A spin glass with local fields on the checkerboard lattice, repeating every 18 sites

The infinite checkerboard lattice consists of the integer points (x, y) with x + y odd, with metric R² = x² + y². Only symmetries that also keep the grid of points with x and y both even count. Spins σ = ±1 have H = −Σ J σσ′ − Σ η σ, with bonds on the pairs at R² = 2 and those at 4 with a grid point at their midpoint. The couplings have periods (6,0) and (0,6). A cell's sites are a (1,0), b (3,0), c (5,0), d (0,1), e (2,1), f (4,1), g (1,2), h (3,2), i (5,2), j (0,3), k (2,3), l (4,3), m (1,4), n (3,4), o (5,4), p (0,5), q (2,5), r (4,5). Two letters name a bond, which may cross into the next cell. Unless listed, J = 1 and η = 0.

Sample 1: J = −1 on ae, cf, ek, gj, gk, jo, jp, mo, mq; η = −1 on p; η = 1 on f, j; η = −2 on d, e, n, r; η = 2 on c, l, o.
Sample 2: J = −1 on ae, bf, bq, br, ek, gh, jm; η = −1 on c, d, m, r; η = 2 on h, p.
Sample 3: J = −1 on ae, bc, be, bq, dg, ek, fr; η = −1 on d, p; η = 1 on b, i; η = −2 on l; η = 2 on f, j, m.
Sample 4: J = −1 on lo, op; η = −1 on d, j, o; η = 1 on r; η = 2 on k.

Bound each sample's ground-state energy per cell, E₀, over all configurations of the infinite lattice.

Per cell, E = −S + 2W, where S is the sum of the strengths |J| and |η|, and W is that sum over the broken (positive) terms. A loop with a negative product of J, or a path [a…b] with a negative product of J and its two end fields, must break one of these terms. If such loops and paths are weighted so that those through each term add to at most its strength, their total weight is at most W. Those tried here repeat no letter, paths have at most 6 terms, and loops must close in the infinite lattice.

Sample 1 has S = 71. Its shortest candidates have 3 terms ([cd], [cf], [cp], [cr], [dj], [fr], [jo], [ln], [lr], [no], [op], [or], abe, aeq, bcf, cfr, dgj, ehk, ghk, gij, jmp, kmq, mnq, mop), and the best weights give W ≥ 13. Breaking ae, cd, cf, gj, hk, ln, mp, mq, no, j, p, r in every cell (a single letter is a field) would pay for these, but gives ijol no break. Allowing up to 4, 5 terms (81, 300 candidates) gives 31/2, 16.
The certificate puts weight 1 on aeq, cfr, dgj, ehk, kmq, mop, [cp], [cd], [lr], [no], [or], ijol, [ebf], [jmn], ghlnk, [difl]. So E₀ ≥ −71 + 2·16 = −39.
Setting σ = +1 only on j, k, m breaks ae, cf, dj, hk, ij, kn, kq, mn, mp, c, f, l, o, so W = 16 and E₀ = −39. The shortest loops and paths proved 81% of W. A ground state can break terms with spare strength only at zero density, and here these are ab, ac, ad, ap, bc, bq, br, dp, eg, fh, gi, hi, jp, nq, nr, e.

Sample 2 has S = 62. Its shortest candidates have 3 terms ([cp], [dp], [mp], abe, abq, aeq, bcf, bcr, beq, egh, egk, ehk, ghk, jmo, jmp), and the best weights give W ≥ 8. Breaking ae, bc, bq, ek, gh, jm, p in every cell would pay for these, but gives behf no break. Allowing up to 4, 5 terms (37, 122 candidates) gives 10, 11.
The certificate puts weight 1 on beq, bcf, ehk, jmo, [cp], [mp], adge, [dih], [hfr], abrnq, ghlnk. So E₀ ≥ −62 + 2·11 = −40.
Setting σ = +1 on the whole cell breaks ae, bf, bq, br, ek, gh, jm, c, d, m, r, so W = 11 and E₀ = −40. The shortest loops and paths proved 73% of W. Strength is spare on ac, ap, cd, cr, dj, dp, fi, fl, gi, gj, ij, il, jp, km, kq, lo, lr, mn, mq, no, op, or.

Sample 3 has S = 66. Its shortest candidates have 3 terms ([di], [dj], [fl], [il], [jp], [mp], abq, aeq, bcf, bcr, bfr, cfr, dgi, dgj, egk, ehk), and the best weights give W ≥ 9. Breaking aq, bc, dj, ek, fl, fr, gi, i, p in every cell would pay for these, but gives behf no break. Allowing up to 4, 5 terms (54, 194 candidates) gives 21/2, 11.
The certificate puts weight 1 on aeq, cfr, dgi, egk, [dj], [fl], [il], [jp], behf, [bqm], bcpor. So E₀ ≥ −66 + 2·11 = −44.
Setting σ = +1 on the whole cell breaks ae, bc, be, bq, dg, ek, fr, d, l, p, so W = 11 and E₀ = −44. The shortest loops and paths proved 82% of W.

Sample 4 has S = 60. Its shortest candidates have 3 terms ([or], jop, lno, lor, mop), and the best weights give W ≥ 3. Breaking lo, op, or in every cell would pay for these, but gives [dgk] no break. Allowing up to 4 terms (21 candidates) gives 5.
The certificate puts weight 1 on lno, mop, [or], [dgk], [jmk]. So E₀ ≥ −60 + 2·5 = −50.
Setting σ = +1 on the whole cell breaks lo, op, d, j, o, so W = 5 and E₀ = −50. The shortest loops and paths proved 60% of W.

All this took 0.3 s, with the cell's loops and paths already listed.